Sturmian bounds for Li₄H₂¹³⁺ as a piece of the body-centred cubic lattice

Nuclei 1–6, of charges 1, 3, 3, 3, 1, 3, are fixed at (0,1,1), (1,0,0), (2,1,1), (3,2,0), (3,4,0) and (4,3,1), in units of 0.8/√3. An electron in ℝ³, at distances r₁, …, r₆ from them, has H = −½Δ − 1/r₁ − 3/r₂ − 3/r₃ − 3/r₄ − 1/r₅ − 3/r₆ in atomic units. We enclose its ground energy E.

Bounds are rounded outwards (lower ones down, upper ones up), and the ratios Mv/v up for E's lower bound and down for its upper one. Gaps and percentages of −E come from the printed bounds.

The point group C₂ makes the sites within {1,5}, {2,6} and {3,4} equivalent. The table gives the distances Rᵢⱼ, the potential of the other charges Zⱼ, and ⟨H⟩ (rounded up) in each nucleus's own 1s orbital. Distances, overlaps and matrices are shown rounded, but used unrounded.
site | to 1 | to 2 | to 3 | to 4 | to 5 | to 6 | Σ Zⱼ/Rᵢⱼ | 1s energy
1 | 0 | 0.8 | 0.924 | 1.53 | 2.01 | 2.07 | 10.9 | −8.72
2 | 0.8 | 0 | 0.8 | 1.31 | 2.07 | 2.01 | 9.27 | −13.6
3 | 0.924 | 0.8 | 0 | 0.8 | 1.53 | 1.31 | 11.5 | −15.8
Site 3 gives E ≤ −15.8, and merging all 14 units of charge gives E ≥ −98.

In the inner product of −½Δ + k²/2, k/rᵢ = Σₙ Pᵢₙ/n, where Pᵢₙ projects on the n² Sturmians of shell n about site i (hydrogen orbitals, all with exponent k). So H ≥ −k²/2 exactly when K = Σ ZᵢPᵢₙ/n is at most k (Birman–Schwinger). Past shell N, replacing 1/n by 1/(N+1) raises K and gives a lower bound on E, while replacing it by 0 gives an upper bound. As Σₙ Pᵢₙ = 1, either leaves a finite matrix.

For N = 1, K ≤ 7 + ½Σ ZᵢPᵢ₁, and that sum's nonzero eigenvalues are those of Mᵢⱼ = S(Rᵢⱼ)Zⱼ, with the overlap S(R) = (1+kR)e^(−kR). For a positive v, the top one lies between the least and greatest (Mv)ᵢ/vᵢ (Collatz–Wielandt). At k = 8.6, S(0.8) = 0.0081, S(0.924) = 0.0032 and the rest are under 0.0005. With v = 1 the greatest ratio is 3.053. So K ≤ 7 + 3.053/2 ≤ 8.6, and E ≥ −36.98.
For the upper bound, K ≥ Σ ZᵢPᵢ₁. At k = 3.9, S(0.8) = 0.182, S(0.924) = 0.125, S(1.31) = 0.037, S(1.53) = 0.018, S(2.01) = 0.0034 and S(2.07) = 0.0029. Here are M, with its columns summed over equivalent sites, and a v:
M | 1,5 | 2,6 | 3,4 | v | Mv/v
1 | 1.003 | 0.554 | 0.429 | 0 | –
2 | 0.185 | 3.010 | 0.658 | 2 | 3.997
3 | 0.143 | 0.658 | 3.546 | 3 | 3.984
So K reaches 3.984 ≥ 3.9, and E ≤ −7.605.

More shells, with k tuned, give these bounds in interval arithmetic. Only functions invariant under C₂ are needed, as the ground state is positive.
N | functions | tail 14/(N+1) | lower | upper | gap/(−E) | time
1 | 3 | 7 | −36.4 | −7.9 | 167% | 20 ms
2 | 15 | 14/3 | −23.1 | −10.7 | 73% | 30 ms
3 | 42 | 7/2 | −19.0 | −13.4 | 33% | 30 ms
4 | 90 | 14/5 | −17.8 | −15.2 | 15% | 40 ms
6 | 273 | 2 | −17.25 | −16.68 | 3.3% | 0.1 s
8 | 612 | 14/9 | −17.14 | −16.92 | 1.3% | 0.5 s
12 | 1950 | 14/13 | −17.088 | −17.020 | 0.40% | 8.5 s
From N = 8 to 12 the gap falls like N^−2.9. The upper bound passes site 3's −15.8 by N = 6. An uncertified Ritz calculation in 330 Gaussians gives −17.062.

A cut only misprices the weight beyond it. Here, uncertified, are the N = 12 trial state's weights ⟨Pᵢₙ⟩ in percent, the Gaussians' ⟨1/rᵢ⟩ = −∂E/∂Zᵢ, and the same derivative of the N = 2 lower bound.
site | n=1 | 2 | 3 | 4 | 5 | 6 | n>6 | ⟨1/rᵢ⟩ | at N=2
1 | 0.6 | 4.8 | 16.6 | 26.6 | 22.1 | 13.1 | 16.2 | 0.877 | 2.08
2 | 4.9 | 10.4 | 21.7 | 26.3 | 17.4 | 8.7 | 10.6 | 1.12 | 2.66
3 | 35.8 | 26.7 | 19.0 | 11.9 | 3.3 | 1.1 | 2.2 | 2.23 | 3.65
So ⟨−½Δ⟩ ≈ −17.06 + 2×0.877 + 6×1.12 + 6×2.23 ≈ 4.8. Cutting only some sites from 8 shells to 2 drops the lower bound from −17.14 to −19.62 for {2,6} (15% of −E), −18.05 for {1,5} (5.3%) and −17.97 for {3,4} (4.9%).

Taking one nucleus away, with the others fixed, releases its repulsion less the rise in E:
removed | N | new E | repulsion lost | net energy released
1 | 8 | [−16.30, −16.10] | [10.905, 10.906] | [9.91, 10.19]
2 | 8 | [−14.45, −14.29] | [27.811, 27.812] | [25.01, 25.25]
3 | 8 | [−12.95, −12.70] | [34.595, 34.596] | [30.20, 30.53]
Losing nucleus 3 provably releases most among these.